Two-mode Rabi model: third level of a sector

A doublet (σz = ±1, σ₊ = σ₋† = |↑⟩⟨↓|) couples to untruncated oscillators a and b. In units of a's quantum,
H = a†a + 0.5b†b + 0.1σz + 0.4(ab + a†b†)(σ₊ + σ₋).
Enclose the third-lowest eigenvalue E among the states that H connects to |0,0,↑⟩ (no quanta in a, none in b).

Bounds are rounded outwards (lower ones down, upper ones up). Gaps come from the printed numbers.

abσ₋ annihilates |0,0,↑⟩, and a†b†σ₋ and a†b†σ₊ alternately generate |0,0,↑⟩, |1,1,↓⟩, |2,2,↑⟩, |3,3,↓⟩, |4,4,↑⟩, …. In this chain d(n) = ⟨n|H|n⟩ and β(n) = ⟨n−1|H|n⟩², counting sites from 0.
|2j,2j,↑⟩: d(2j) = 2j + 0.5(2j) + 0.1 = 3j + 0.1, β(2j) = 0.16(2j)².
|2j+1,2j+1,↓⟩: d(2j+1) = (2j+1) + 0.5(2j+1) − 0.1 = 3j + 1.4, β(2j+1) = 0.16(2j+1)².
Thus d = 0.1, 1.4, 3.1, 4.4, 6.1, 7.4, 9.1, 10.4, … and β = 0, 0.16, 0.64, 1.44, 2.56, 4, 5.76, 7.84, ….

For any weight q > 0, a link can lower the energy by at most qψ(n)² + (β/q)ψ(n−1)², by a completed square. So H ≥ diag R, with R(n) = d(n) − q(n) − β(n+1)/q(n+1) and q(0) = 0. For the tail, q(2j) = 0.64(2j) and q(2j+1) = 0.64(2j+1) give
R(2j) = 3j + 0.1 − 0.64(2j) − 0.25(2j+1) = 1.22j − 0.15,
R(2j+1) = 3j + 1.4 − 0.64(2j+1) − 0.25(2j+2) = 1.22j + 0.26.
Beyond site 9, R(n) ≥ R(10) = 5.95 ≥ x = 2.403, so there the pivots of H − x, eliminated inwards by p(n) = d(n) − x − β(n+1)/p(n+1), are at least q(n). From q(10) = 6.4, rounding down:
p(9): 10.997 − 16/6.4 → 8.497
p(8): 9.697 − 12.96/8.497 → 8.171
p(7): 7.997 − 10.24/8.171 → 6.743
p(6): 6.697 − 7.84/6.743 → 5.534
p(5): 4.997 − 5.76/5.534 → 3.956
p(4): 3.697 − 4/3.956 → 2.685
p(3): 1.997 − 2.56/2.685 → 1.043
p(2): 0.697 − 1.44/1.043 → −0.684
p(1): −1.003 + 0.64/0.684 → −0.068
p(0): −2.303 + 0.16/0.068 → 0.049
With two negative pivots, Sylvester's law of inertia allows at most two levels below x, so E ≥ 2.403.

Cutting the chain after site 9 can only raise each level (Ritz). At x = 2.405, rounding up:
p(9): 10.995 → 10.995
p(8): 9.695 − 12.96/10.995 → 8.517
p(7): 7.995 − 10.24/8.517 → 6.793
p(6): 6.695 − 7.84/6.793 → 5.541
p(5): 4.995 − 5.76/5.541 → 3.956
p(4): 3.695 − 4/3.956 → 2.684
p(3): 1.995 − 2.56/2.684 → 1.042
p(2): 0.695 − 1.44/1.042 → −0.686
p(1): −1.005 + 0.64/0.686 → −0.072
p(0): −2.305 + 0.16/0.072 → −0.082
Three are negative, so E < 2.405.

Likewise, with more digits and enough sites to converge, for levels 1 to 4:
level | uncoupled | lower | upper
1 | 0.1 | −0.0332 | −0.0331
2 | 1.4 | 1.1154 | 1.1155
3 | 3.1 | 2.4038 | 2.4039
4 | 4.4 | 3.7285 | 3.7286
Levels 1 and 2 stay at least 1.14 apart.

Levels 2 to 4 have the mean spacing D ≈ 1.31. Each row is a separate certificate, whose pivots keep more digits than the worked ones.
last site kept | lower (pivots) | upper (chain cut there) | gap/D | time
2 | 1.48 (tail) | 3.43 | 1.5 | 4 ms
3 | 2.29 (tail) | 2.74 | 0.34 | 3 ms
5 | 2.386 | 2.430 | 0.034 | 4 ms
8 | 2.40371 | 2.40405 | 2.6e-4 | 4 ms
10 | 2.4038661 | 2.4038738 | 5.9e-6 | 5 ms
13 | 2.403869962 | 2.403869980 | 1.4e-8 | 6 ms
(tail): set by the least R further out.

The uncertified eigenvector's largest weights are 36% on |3,3,↓⟩, 27% on |2,2,↑⟩ and 20% on |1,1,↓⟩, with ⟨a†a⟩ ≈ 2.53, ⟨b†b⟩ ≈ 2.53 and ⟨σz⟩ ≈ −0.180.